Bounds on the addition energy of a seven-site cluster with 12 bonds in the Hubbard model

The seven sites have one orbital each, and the 12 bonds are 1–2–…–7, 1–4, 1–6, 2–5, 2–6, 3–5 and 3–6. The Hamiltonian is H = −Σ tᵢⱼhᵢⱼ + U Σ nᵢ↑nᵢ↓, where hᵢⱼ = Σσ (c†ᵢσ cⱼσ + h.c.) hops along a bond. The hopping tᵢⱼ is 2 on 1–2, and 1 on the other bonds, with U = 12.

E(N) is the lowest energy of this finite lattice model with N electrons and any spin. We bound Δ = E(6) + E(4) − 2E(5).

Bounds are rounded outwards (lower ones down, upper ones up). Differences and percentages come from the printed numbers.

The one-electron levels are −4.1289, −0.8460, −0.6477, 0.2016, 1, 1.5021 and 2.9189, so five free electrons leave an open shell, with one in the orbital at −0.6477. Site by site, the frontier orbital is (0.42, 0.23, −0.13, 0.26, −0.13, −0.44, −0.69) at −0.6477.

energy | N = 4 | N = 5 | N = 6 | second difference
free electrons | −9.9498 | −10.5975 | −11.2452 | 0.0000
least interaction energy | 0 | 0 | 0 | 0
best determinant found (upper bounds) | −6.142 | −5.387 | −3.964 | 0.668
Lanczos vector (upper bounds) | −7.548 | −6.907 | −5.250 | 1.016

The Lanczos vectors have spins 0, 1/2 and 0. To prove Δ > 0, lower bounds on E(4) and E(6) must add up to more than 2×(−6.907) = −13.814. For each N we minimize ⟨H⟩ over moments for which ⟨A†B⟩ is a positive semidefinite matrix and ⟨A†(Σnᵢ − N)⟩ = 0, averaging over the symmetry (3↔5), and verify the dual solution in interval arithmetic. For N = 5 every multiplet has a member with total Sᶻ = ½, so that is fixed too. Rung 0 draws A and B from 1, cᵢσ, nᵢ, nᵢ↑nᵢ↓, cᵢ↑cᵢ↓ and the spins Sᵢ, and each later rung adds a family, all together with adjoints, spin-rotated images and i ↔ j.

rung | added | most moments | seconds | E(4) ≥ | E(5) ≥ | E(6) ≥ | Δ ≥ | Δ ≤
0 | – | 223 | 0.1 | −9.950 | −10.598 | −11.212 | −7.348 | 8.398
1 | nᵢ↓cᵢ↑ on the 7 sites | 317 | 0.2 | −8.787 | −8.226 | −6.805 | −1.778 | 3.654
2 | Sᶻᵢcⱼ↑ + S⁻ᵢcⱼ↓ on the 12 bonds | 907 | 1.0 | −7.964 | −7.284 | −5.686 | 0.164 | 1.770
3 | Sᶻᵢcₖ↑ + S⁻ᵢcₖ↓ on the 8 pairs i, k two bonds apart | 1579 | 3.2 | −7.753 | −7.113 | −5.537 | 0.524 | 1.428
4 | nᵢcⱼ↑ on the 12 bonds | 2533 | 12 | −7.683 | −7.026 | −5.435 | 0.696 | 1.254
5 | c†ᵢσ cⱼσ′ and cᵢσ cⱼσ′ on the 12 bonds | 2918 | 13 | −7.674 | −7.020 | −5.432 | 0.708 | 1.242
6 | S⁺ᵢcⱼ↓ on the 12 bonds | 3824 | 31 | −7.673 | −7.009 | −5.431 | 0.710 | 1.220

Rung 2 is the first to prove Δ > 0. By the last, five electrons are favoured over both 4 and 6 for every chemical potential between −6.907 + 7.673 = 0.766 and −5.431 + 6.907 = 1.476. Rung 4 shows that the determinants' 0.668 is too low. The last brackets on the three energies are 0.125, 0.102 and 0.181 wide, which makes that on Δ 0.510 wide, or 50% of the trial states' |Δ|.

Rung 5 gives these bounds when it is told less about the sector.

rung 5 with | E(4) ≥ | E(5) ≥ | E(6) ≥ | Δ ≥ | Δ ≤
no condition on Sᶻ | −7.674 | −7.038 | −5.432 | 0.708 | 1.278
only ⟨Σnᵢ⟩ = N | −7.678 | −7.039 | −5.432 | 0.704 | 1.280

These are some of the last rung's uncertified moments, with the symmetry-averaged trial states' in brackets.

moment | N = 4 | N = 5 | N = 6
⟨n₁⟩ | 0.606 (0.609) | 0.762 (0.761) | 0.850 (0.850)
⟨n₂⟩ | 0.544 (0.532) | 0.646 (0.638) | 0.848 (0.853)
⟨n₃⟩ | 0.511 (0.553) | 0.615 (0.613) | 0.856 (0.867)
⟨n₄⟩ | 0.571 (0.534) | 0.829 (0.823) | 0.894 (0.888)
⟨n₆⟩ | 0.523 (0.500) | 0.628 (0.624) | 0.751 (0.720)
⟨n₇⟩ | 0.733 (0.720) | 0.904 (0.927) | 0.945 (0.955)
Σ⟨nᵢ↑nᵢ↓⟩ | 0.066 (0.069) | 0.096 (0.100) | 0.141 (0.143)

Around other electron numbers, rung 4 gives:

N | E(N) ≥ | E(N) ≤ | Δ ≥ | trial Δ | Δ ≤
2 | −7.301 | −7.300 | – | – | –
3 | −7.710 | −7.695 | 0.406 | 0.542 | 0.572
4 | −7.683 | −7.548 | 0.360 | 0.494 | 0.764
5 | −7.026 | −6.907 | 0.696 | 1.016 | 1.254
6 | −5.435 | −5.250 | 0.712 | 0.901 | 1.271
7 | −2.762 | −2.692 | 6.676 | 7.191 | 7.331
8 | 6.727 | 7.057 | 0.675 | 0.896 | 1.556
9 | 17.551 | 17.702 | – | – | –